Four spins coupled to three boson modes

X and Z are Pauli matrices, a string is a product of them, and a₁, a₂ and a₃ annihilate bosons. Enclose the lowest eigenvalue E₀ of
  (a) H = −Z₁Z₂ + Z₂Z₄ − X₁ − 3X₂ − 3X₃ − X₄ + 4a₁†a₁ + (a₁ + a₁†)(Z₁ + Z₂) + 2a₂†a₂ + (a₂ + a₂†)(−Z₁ + Z₂ + Z₃) + a₃†a₃ + (a₃ + a₃†)(Z₁ + 2Z₃)
  (b) H = −2Z₁Z₂ − 2Z₂Z₄ − 3X₁ − 3X₂ − 2X₃ − 2X₄ + a₁†a₁ + (a₁ + a₁†)(2Z₁ + Z₂) + 4a₂†a₂ + (a₂ + a₂†)(Z₁ + Z₂ − Z₃) + a₃†a₃ + (a₃ + a₃†)(−Z₁ + 2Z₃)
  (c) H = −Z₁Z₂ − Z₂Z₄ − 3X₁ − 3X₂ − 2X₃ − 4X₄ + 4a₁†a₁ + (a₁ + a₁†)(2Z₁ + 2Z₂) + 4a₂†a₂ + (a₂ + a₂†)(2Z₁ + Z₂ + 2Z₃) + 2a₃†a₃ + (a₃ + a₃†)(Z₁ + 2Z₃)
  (d) H = Z₁Z₂ + Z₂Z₄ − 3X₁ − X₂ − X₃ − 3X₄ + a₁†a₁ + (a₁ + a₁†)(Z₁ + Z₂) + a₂†a₂ + (a₂ + a₂†)(−Z₁ + Z₂ + Z₃) + 2a₃†a₃ + (a₃ + a₃†)(Z₁ + 2Z₃)

Bounds are rounded outwards (lower ones down, upper ones up). Percentages come from the rounded numbers as printed.

(a) A mode of frequency ω that couples to a spin operator Q has ωa†a + (a + a†)Q = ω(a + Q/ω)†(a + Q/ω) − Q²/ω. The first term is nonnegative, and is dropped. Here Q²/ω is
  (Z₁ + Z₂)²/4 = 1/2 + (1/2)Z₁Z₂, for a₁
  (−Z₁ + Z₂ + Z₃)²/2 = 3/2 − Z₁Z₂ − Z₁Z₃ + Z₂Z₃, for a₂
  (Z₁ + 2Z₃)²/1 = 5 + 4Z₁Z₃, for a₃
so H ≥ −7 + K, with K = −(1/2)Z₁Z₂ + Z₂Z₄ − X₁ − 3X₂ − 3X₃ − X₄ − 3Z₁Z₃ − Z₂Z₃. On any set of mutually anticommuting strings P, Σ⟨P⟩² ≤ 1, because the operator Σ⟨P⟩P has the mean Σ⟨P⟩² and squares to that same number. These inequalities can be added with weights. The weighted sets
  2 × {Z₁Z₂, X₂}
  2 × {X₁, Z₁Z₃}
  6 × {X₃, Z₁Z₃}
  3 × {X₂, Z₂Z₃}
  1 × {Z₂Z₄, X₂}
  2 × {Z₂Z₄, X₄}
add up to 2⟨Z₁Z₂⟩² + 3⟨Z₂Z₄⟩² + 2⟨X₁⟩² + 6⟨X₂⟩² + 6⟨X₃⟩² + 2⟨X₄⟩² + 8⟨Z₁Z₃⟩² + 3⟨Z₂Z₃⟩² ≤ 16. By Cauchy–Schwarz, with each squared coupling divided by its coefficient in that sum,
  ⟨K⟩² ≤ 16·((1/4)/2 + 1/3 + 1/2 + 9/6 + 9/6 + 1/2 + 9/8 + 1/3) = 284/3,
so E₀ ≥ −16.7297.

For an upper bound, give the spins (⟨Z⟩, ⟨X⟩) = (−0.96, 0.28), (−0.8, 0.6), (−0.96, 0.28), (0.6, 0.8), so that ⟨Q⟩ is −1.76 for a₁, −0.8 for a₂ and −2.88 for a₃. A coherent state with a = −⟨Q⟩/ω adds −⟨Q⟩²/ω, and ⟨H⟩ = −(−0.96)·(−0.8) + (−0.8)·0.6 − 0.28 − 3·0.6 − 3·0.28 − 0.8 − 0.25·3.0976 − 0.5·0.64 − 8.2944 = −14.3568.

Hence −16.7297 ≤ E₀ ≤ −14.3568, a gap of 17% of the trial energy's depth below the mean over all spin states with no bosons (at 0).

(b) Here Q²/ω is
  (2Z₁ + Z₂)²/1 = 5 + 4Z₁Z₂, for a₁
  (Z₁ + Z₂ − Z₃)²/4 = 3/4 + (1/2)Z₁Z₂ − (1/2)Z₁Z₃ − (1/2)Z₂Z₃, for a₂
  (−Z₁ + 2Z₃)²/1 = 5 − 4Z₁Z₃, for a₃
so H ≥ −43/4 + K, with K = −(13/2)Z₁Z₂ − 2Z₂Z₄ − 3X₁ − 3X₂ − 2X₃ − 2X₄ + (9/2)Z₁Z₃ + (1/2)Z₂Z₃. The weighted sets
  5 × {Z₁Z₂, X₁}
  7 × {Z₁Z₂, X₂}
  3 × {X₁, Z₁Z₃}
  5 × {X₃, Z₁Z₃}
  1 × {X₂, Z₂Z₃}
  4 × {Z₂Z₄, X₄}
add up to 12⟨Z₁Z₂⟩² + 4⟨Z₂Z₄⟩² + 8⟨X₁⟩² + 8⟨X₂⟩² + 5⟨X₃⟩² + 4⟨X₄⟩² + 8⟨Z₁Z₃⟩² + ⟨Z₂Z₃⟩² ≤ 25. By Cauchy–Schwarz,
  ⟨K⟩² ≤ 25·((169/4)/12 + 4/4 + 9/8 + 9/8 + 4/5 + 4/4 + (81/4)/8 + (1/4)/1) = 27245/96,
so E₀ ≥ −27.5965.

For an upper bound, give the spins (⟨Z⟩, ⟨X⟩) = (0.96, 0.28), (0.96, 0.28), (−0.96, 0.28), (0.6, 0.8), so that ⟨Q⟩ is 2.88 for a₁, 2.88 for a₂ and −2.88 for a₃. Then ⟨H⟩ = −2·0.96·0.96 − 2·0.96·0.6 − 3·0.28 − 3·0.28 − 2·0.28 − 2·0.8 − 8.2944 − 0.25·8.2944 − 8.2944 = −25.4976.

Hence −27.5965 ≤ E₀ ≤ −25.4976, a gap of 8.2% of the trial energy's depth below the mean over all spin states with no bosons (at 0).

(c) Here Q²/ω is
  (2Z₁ + 2Z₂)²/4 = 2 + 2Z₁Z₂, for a₁
  (2Z₁ + Z₂ + 2Z₃)²/4 = 9/4 + Z₁Z₂ + 2Z₁Z₃ + Z₂Z₃, for a₂
  (Z₁ + 2Z₃)²/2 = 5/2 + 2Z₁Z₃, for a₃
so H ≥ −27/4 + K, with K = −4Z₁Z₂ − Z₂Z₄ − 3X₁ − 3X₂ − 2X₃ − 4X₄ − 4Z₁Z₃ − Z₂Z₃. The weighted sets
  3 × {Z₁Z₂, X₁}
  4 × {Z₁Z₂, X₂}
  3 × {X₁, Z₁Z₃}
  4 × {X₃, Z₁Z₃}
  2 × {X₂, Z₂Z₃}
  5 × {Z₂Z₄, X₄}
add up to 7⟨Z₁Z₂⟩² + 5⟨Z₂Z₄⟩² + 6⟨X₁⟩² + 6⟨X₂⟩² + 4⟨X₃⟩² + 5⟨X₄⟩² + 7⟨Z₁Z₃⟩² + 2⟨Z₂Z₃⟩² ≤ 21. By Cauchy–Schwarz,
  ⟨K⟩² ≤ 21·(16/7 + 1/5 + 9/6 + 9/6 + 4/4 + 16/5 + 16/7 + 1/2) = 2619/10,
so E₀ ≥ −22.9334.

For an upper bound, give the spins (⟨Z⟩, ⟨X⟩) = (0.96, 0.28), (0.96, 0.28), (0.96, 0.28), (0.28, 0.96), so that ⟨Q⟩ is 3.84 for a₁, 4.8 for a₂ and 2.88 for a₃. Then ⟨H⟩ = −0.96·0.96 − 0.96·0.28 − 3·0.28 − 3·0.28 − 2·0.28 − 4·0.96 − 0.25·14.7456 − 0.25·23.04 − 0.5·8.2944 = −20.864.

Hence −22.9334 ≤ E₀ ≤ −20.864, a gap of 9.9% of the trial energy's depth below the mean over all spin states with no bosons (at 0).

(d) Here Q²/ω is
  (Z₁ + Z₂)²/1 = 2 + 2Z₁Z₂, for a₁
  (−Z₁ + Z₂ + Z₃)²/1 = 3 − 2Z₁Z₂ − 2Z₁Z₃ + 2Z₂Z₃, for a₂
  (Z₁ + 2Z₃)²/2 = 5/2 + 2Z₁Z₃, for a₃
so H ≥ −15/2 + K, with K = Z₁Z₂ + Z₂Z₄ − 3X₁ − X₂ − X₃ − 3X₄ − 2Z₂Z₃. The weighted sets
  2 × {Z₁Z₂, X₁}
  1 × {X₂, Z₂Z₃}
  1 × {X₃, Z₂Z₃}
  2 × {Z₂Z₄, X₄}
add up to 2⟨Z₁Z₂⟩² + 2⟨Z₂Z₄⟩² + 2⟨X₁⟩² + ⟨X₂⟩² + ⟨X₃⟩² + 2⟨X₄⟩² + 2⟨Z₂Z₃⟩² ≤ 6. By Cauchy–Schwarz,
  ⟨K⟩² ≤ 6·(1/2 + 1/2 + 9/2 + 1 + 1 + 9/2 + 4/2) = 84,
so E₀ ≥ −15/2 − 2√21 ≥ −16.6652.

For an upper bound, give the spins (⟨Z⟩, ⟨X⟩) = (0.8, 0.6), (−0.96, 0.28), (−1, 0), (0.28, 0.96), so that ⟨Q⟩ is −0.16 for a₁, −2.76 for a₂ and −1.2 for a₃. Then ⟨H⟩ = 0.8·(−0.96) + (−0.96)·0.28 − 3·0.6 − 0.28 − 3·0.96 − 0.0256 − 7.6176 − 0.5·1.44 = −14.36.

Hence −16.6652 ≤ E₀ ≤ −14.36, a gap of 16% of the trial energy's depth below the mean over all spin states with no bosons (at 0).